Magnetization steps of spins 1/2 on a ring of 8 with a dangling site on each vertex

All 16 sites have spin s = 1/2. H = Σ J Sᵢ·Sⱼ over 16 bonds:
J = 2 on 1–2, 1–8, 2–3, 3–4, 4–5, 5–6, 6–7, 7–8
J = 1 on 1–9, 2–10, 3–11, 4–12, 5–13, 6–14, 7–15, 8–16
Bound the lowest energy E(S) of each total spin. With M the total Sᶻ, which M are provably the ground state's in H − hM?

Bounds on E(S) are rounded outwards (lower ones down, upper ones up), and the largest ε is rounded up. Gaps, steps and percentages come from the printed numbers.

The polarized state has E(8) = 8×0.5 + 8×0.25 = 6. A magnon Σ uᵢS⁻ᵢ lowers this by ε if εuᵢ = Σⱼ J sⱼ(uᵢ − uⱼ). Here Σⱼ J sⱼ is 2.5 on {1…8} and 0.5 on {9…16}, which leads to ε(ε − 1)(ε² − 3ε + 1)²(ε² − 5ε + 2)(ε⁴ − 6ε³ + 9ε² − 4ε + 1/2)² = 0. The largest ε is the top root of ε² − 5ε + 2, just under 4.5616. Magnons are bosons whose hard cores and SᶻSᶻ repulsion (J > 0) only raise the energy, so E(8 − k) ≥ 6 − 4.5616k, and ε is the saturation field.

For S = 5, split H − M into solvable pieces and their symmetry images, whose minima add up to a lower bound. S(A) sums the spins on the sites A, and a ⊗ b → c gives the sizes of two spins and of their sum. M′ is a piece's own M:
  S₁·S₉ − M′ is least at 1/2 ⊗ 1/2 → 0: −0.75 − 1×0 = −0.75; likewise S₂·S₁₀, S₃·S₁₁, S₄·S₁₂, S₅·S₁₃, S₆·S₁₄, S₇·S₁₅ and S₈·S₁₆
  S₁·S(2,8) is least at 1/2 ⊗ 1 → 1/2: −1 [8 images]
Bonds in several pieces get their full J: 2×1 = 2 on 1–2 (and bonds equivalent by symmetry). The pieces' fields total 1 on every site. The sum is −8×0.75 − 8×1 = −14, so at M = S, E(S) ≥ −14 + S.

A moment bound minimizes ⟨H⟩ requiring only ⟨O†O⟩ ≥ 0 for spin polynomials O of a given degree (at degree 3, scalars and vectors on connected sites), and that S² acts as S(S+1) in the moments used. From degree 2 it also uses two facts about a sector's lowest state: ⟨[H, Sᵢ·Sⱼ×Sₖ]⟩ = 0, and ⟨[O, [H, O]]⟩ ≥ 0 for O = Σ c Sᵢ·Sⱼ. At S = 5 the sizes are 13 (<0.1 s), 402 (0.9 s) and 577 (1 s) moments. Certified bounds on E(S), with the pieces retuned for each S:
S | multiplets | magnons ≥ | pieces ≥ | degree 1 ≥ | degree 2 ≥ | degree 3 ≥ | trial ≤
7 | 15 | 1.438 | 1.000 | −12.828 | 1.438 | 1.438 | 1.439
6 | 104 | −3.124 | −4.000 | −14.542 | −2.844 | −2.742 | −2.734
5 | 440 | −7.685 | −9.000 | −15.745 | −6.101 | −6.019 | −5.987
4 | 1260 | −12.247 | −10.000 | −16.596 | −7.896 | −7.821 | −7.775
3 | 2548 | −16.808 | −10.000 | −17.199 | −8.631 | −8.536 | −8.439
2 | 3640 | −21.370 | −10.000 | −17.613 | −9.040 | −8.958 | −8.865
1 | 3432 | −25.932 | −10.000 | −17.874 | −9.283 | −9.219 | −9.149
0 | 1430 | −30.493 | −10.000 | −18.001 | −9.383 | −9.337 | −9.315

Relative to the spectrum's width, about 6 + 9.315 = 15.315, the worst gaps to the trial energies are 138% for magnons (at S = 0), 20% for pieces (at S = 5), 93% for degree 1 (at S = 7), 1.3% for degree 2 (at S = 3) and 0.63% for degree 3 (at S = 3).

M = S is lowest wherever its trial energy − hS is below the lower bound − hS′ of every other spin S′. That proves these steps below saturation:
  M = 0 between h = 0 and −9.219 + 9.315 = 0.096
  M = 1 between h = −9.149 + 9.337 = 0.188 and −8.958 + 9.149 = 0.191
  M = 3 between h = −8.439 + 8.958 = 0.519 and −7.821 + 8.439 = 0.618
  M = 4 between h = −7.775 + 8.536 = 0.761 and −6.019 + 7.775 = 1.756
  M = 5 between h = −5.987 + 7.821 = 1.834 and −2.742 + 5.987 = 3.245
  M = 6 between h = −2.734 + 6.019 = 3.285 and 1.438 + 2.734 = 4.172
  M = 7 between h = 1.439 + 2.742 = 4.181 and 6 − 1.439 = 4.561
The widest of these, at 5/8 of the full M, spans 31% of the saturation field. The table leaves M = 2 undecided. The graph is bipartite, so Lieb–Mattis gives S = 0 at h = 0 without any numerics.